Bounds from closed walks for the mass-imbalanced Hubbard model on a two-dimensional net with 8-rings and two sites per cell at n = 1

Spin-½ electrons move on an infinite two-dimensional lattice with sites A and B in each cell. Each cell's bonds, with the far end's cell offset in brackets, are of two types:
  α: A–A(0,1), B–B(1,1), with t↑ = 1, t↓ = 0.8
  β: A–B, with t↑ = 2, t↓ = 1.6
Each site has three bonds.

  H = Σ_bonds [−t↑ T↑_ij − t↓ T↓_ij] + Σ_sites U d_i,

with T↑_ij = c†_i↑ c_j↑ + h.c., T↓_ij = c†_i↓ c_j↓ + h.c., n_i = n_i↑ + n_i↓ and d_i = n_i↑ n_i↓. Here U = 4. There is n = 1 electron per site, with any magnetization, and e is the ground-state energy per site. What do closed walks prove about e and ⟨d⟩?

Bounds are rounded outwards (lower ones down, upper ones up). Gaps come from the printed bounds, as does the percentage after “at least”, which is rounded down.

The Langer–Mattis bound. The lattice is bipartite, so averaging over particle–hole conjugation makes every ⟨n_iσ⟩ = ½. Then b_iσ = (2n_i,−σ − 1)c_iσ has {b, b†} = 1 and ⟨{c, b†}⟩ = 0, so c and b obey Pauli's principle as two orbitals would. Since d = (c†b + b†c)/4 + n_σ/2, H is quadratic in them apart from U/4 per site, and a level ε of the spin-up hopping matrix gives the block [[ε, 5/9], [5/9, 0]] for spin up and 0.8 times that for spin down, with U shared in the ratio of the hoppings. Filling the negative levels gives
  e ≥ 1 − avg √(0.81ε² + 1),
where avg is the mean over that matrix's spectrum. The Fermi sea of the mean hopping in a staggered magnetic field ±Δ has ⟨d_i⟩ = ¼ − m_i², m_i being its staggered shift of ⟨n_i↑⟩. With |U|m² ≥ 2Δm − Δ²/|U|,
  e ≤ 1 + Δ²/4 − avg √(0.81ε² + Δ²).

At wave vector k the levels solve ε² + (2 cos k₂ + 2 cos(k₁ + k₂))ε − 4 + 2 cos k₁ + 2 cos(k₁ + 2k₂) = 0. Let w count the walks of j steps to each site, weighted by the product of their t. Then Σw², averaged over the start, is M_2j = avg ε^2j.
  From A (and likewise B), by j:
    1: 2 on B; 1 on A(0,−1), A(0,1). Σw² = 6.
    2: 6 on A; 2 on B(−1,−1), B(0,−1), B(0,1), B(1,1); 1 on A(0,−2), A(0,2). Σw² = 54.
    3: 16 on B; 11 on A(0,−1), A(0,1); 4 on A(−1,−1), A(1,1); 2 on B(−2,−2), B(−1,−2), B(−1,0), B(0,−2), B(0,2), B(1,0), B(1,2), B(2,2); 1 on A(0,−3), A(0,3). Σw² = 564.
    4: 54 on A; 26 on 4 sites; 16 on A(0,−2), A(0,2); 8 on 4 sites; 4 on A(−2,−2), A(2,2); 2 on 12 sites; 1 on A(0,−4), A(0,4). Σw² = 6470.
    5: 160 on B; 122 on A(0,−1), A(0,1); 68 on A(−1,−1), A(1,1); 44 on 4 sites; 36 on 4 sites; 21 on A(0,−3), A(0,3); 12 on 4 sites; 8 on 4 sites; 4 on A(−3,−3), A(3,3); 2 on 16 sites; 1 on A(0,−5), A(0,5). Σw² = 79356.
    6: 564 on A; 332 on 4 sites; 215 on A(0,−2), A(0,2); 168 on 4 sites; 88 on A(−2,−2), A(2,2); 62 on 8 sites; 46 on 4 sites; 26 on A(0,−4), A(0,4); 16 on 4 sites; 12 on 4 sites; 8 on 4 sites; 4 on A(−4,−4), A(4,4); 2 on 20 sites; 1 on A(0,−6), A(0,6). Σw² = 1022364.
So M_2 = 6, M_4 = 54, M_6 = 564, M_8 = 6470, M_10 = 79356 and M_12 = 1022364.

In x = ε², the square root has negative even derivatives and positive odd ones. So Gauss's quadrature overestimates its mean, and Radau's, with an extra node at x = 0, underestimates it.
  One Gauss node, at M_2: e ≥ 1 − √(0.81 × 6 + 1) ≥ −1.4208.
  One Radau node, at M_4/M_2 = 9 with weight M_2²/M_4 = 2/3, and Δ = 1.2: 1 + 0.36 − (1/3) × 1.2 − (2/3)√(0.81 × 9 + 1.44) gives e ≤ −1.0097.
More nodes are zeros of the orthogonal polynomials P_(j+1) = εP_j − a_j P_(j−1), with a_j = 6, 3, 13/3, 59/13, 27821/6903, ≈3.7684. Numbers marked ≈ are rounded from exact fractions, which the later steps use. An equation with ≈ has rounded coefficients, and the nodes solve the exact one. Each sum is of weight × square root, and its bound is certified from unrounded values.
  Gauss, to M_6: 3x² − 40x + 78 = 0 at 2.37197 and 10.96137; 0.57762 × 1.70918 + 0.42238 × 3.14304 ≈ 2.31481, so e ≥ −1.3149.
  Radau, to M_8, Δ = 1.07: 39x² − 697x + 2607 = 0 at 5.32978 and 12.54202; 0.20368 × 1.07000 + 0.55287 × 2.33710 + 0.24345 × 3.36213 ≈ 2.32856, so e ≤ −1.0423.
  Gauss, to M_10: 1593x³ − 34890x² + 192089x − 166926 = 0 at 1.06500, 7.23197 and 13.60510; 0.35391 × 1.36479 + 0.49694 × 2.61876 + 0.14915 × 3.46701 ≈ 2.30148, so e ≥ −1.3015.
  Radau, to M_12, Δ = 1.02: x³ − 25.67x² + 187.93x − 356.69 ≈ 0 at 2.95027, 8.50499 and 14.21517; 0.14385 × 1.02000 + 0.33861 × 1.85206 + 0.41259 × 2.81593 + 0.10495 × 3.54326 ≈ 2.30754, so e ≤ −1.0474.
Walks of 16 steps give −1.2994 ≤ e ≤ −1.0484, and of 24 steps give −1.2988 ≤ e ≤ −1.0486, and of 32 steps give −1.2988 ≤ e ≤ −1.0487, in <0.1 s. By Radau's rule the lower formula is at most −1.2987.

Anderson's bound instead spreads one cell of H − μN over equivalent terms of an operator h on the sites A00 A01 B01 A02 B02 A03, numbered from 1, and takes its lowest level over all particle numbers. Sites are named by position, so B10 is site B of cell (1,0). The best weights, at μ = 1.99, round to
  h = −0.77(T↓_12 + T↓_46)/2 − 0.83 T↓_24 − 1.6(T↓_23 + T↓_45)/2 − 0.96(T↑_12 + T↑_46)/2 − 1.04 T↑_24 − 2(T↑_23 + T↑_45)/2 − 0.05(d_1 + d_6)/2 + 6.67(d_2 + d_4)/2 + 1.38(d_3 + d_5)/2 + 0.03(n_1 + n_6)/2 − 3.33(n_2 + n_4)/2 − 0.68(n_3 + n_5)/2.
With 0, 1, 2, … electrons the lowest levels are about 0.00, −3.14, −5.17, −6.11, −6.757, −6.757, −6.758, −6.751, −6.746, −6.09, −5.14, −3.10, 0.04. The proved minimum gives e ≥ [−6.7584 + 1.99 × 2]/2 = −1.3892.
Below, U varies, and the best bounds' gap is relative to |upper bound|.
U | Langer–Mattis | cluster | upper bound | gap
1 | −1.7786 | −1.9664 | −1.7455 | 1.9%
2 | −1.5917 | −1.7515 | −1.4983 | 6.2%
4 | −1.2988 | −1.3892 | −1.0487 | 24%
8 | −0.9186 | −0.9011 | −0.5850 | 54%
16 | −0.5520 | −0.4803 | −0.3008 | 60%
The cluster is better at U = 8 and 16. At large U the two formulas tend to −9.72/|U| and −4.86/|U|.

At U = 4, a matrix-product state of bond dimension 120 on independent strips improves the upper bound to −1.1930, so at least 57% of the gap between the two 32-step bounds lies on the upper side. Thus −1.2988 ≤ e ≤ −1.1930. The lower bound comes from walks of 32 steps, by a separate certificate that is not shown. Since e is concave in U with slope ⟨d⟩, the chord to U = 8 gives ⟨d⟩ ≥ (−0.9011 + 1.1930)/4 ≥ 0.072, and that to U = 1 gives ⟨d⟩ ≤ (−1.1930 + 1.7786)/3 ≤ 0.196. Uncertified, the lower formula's slope is 0.125, and the best trial state has 0.141.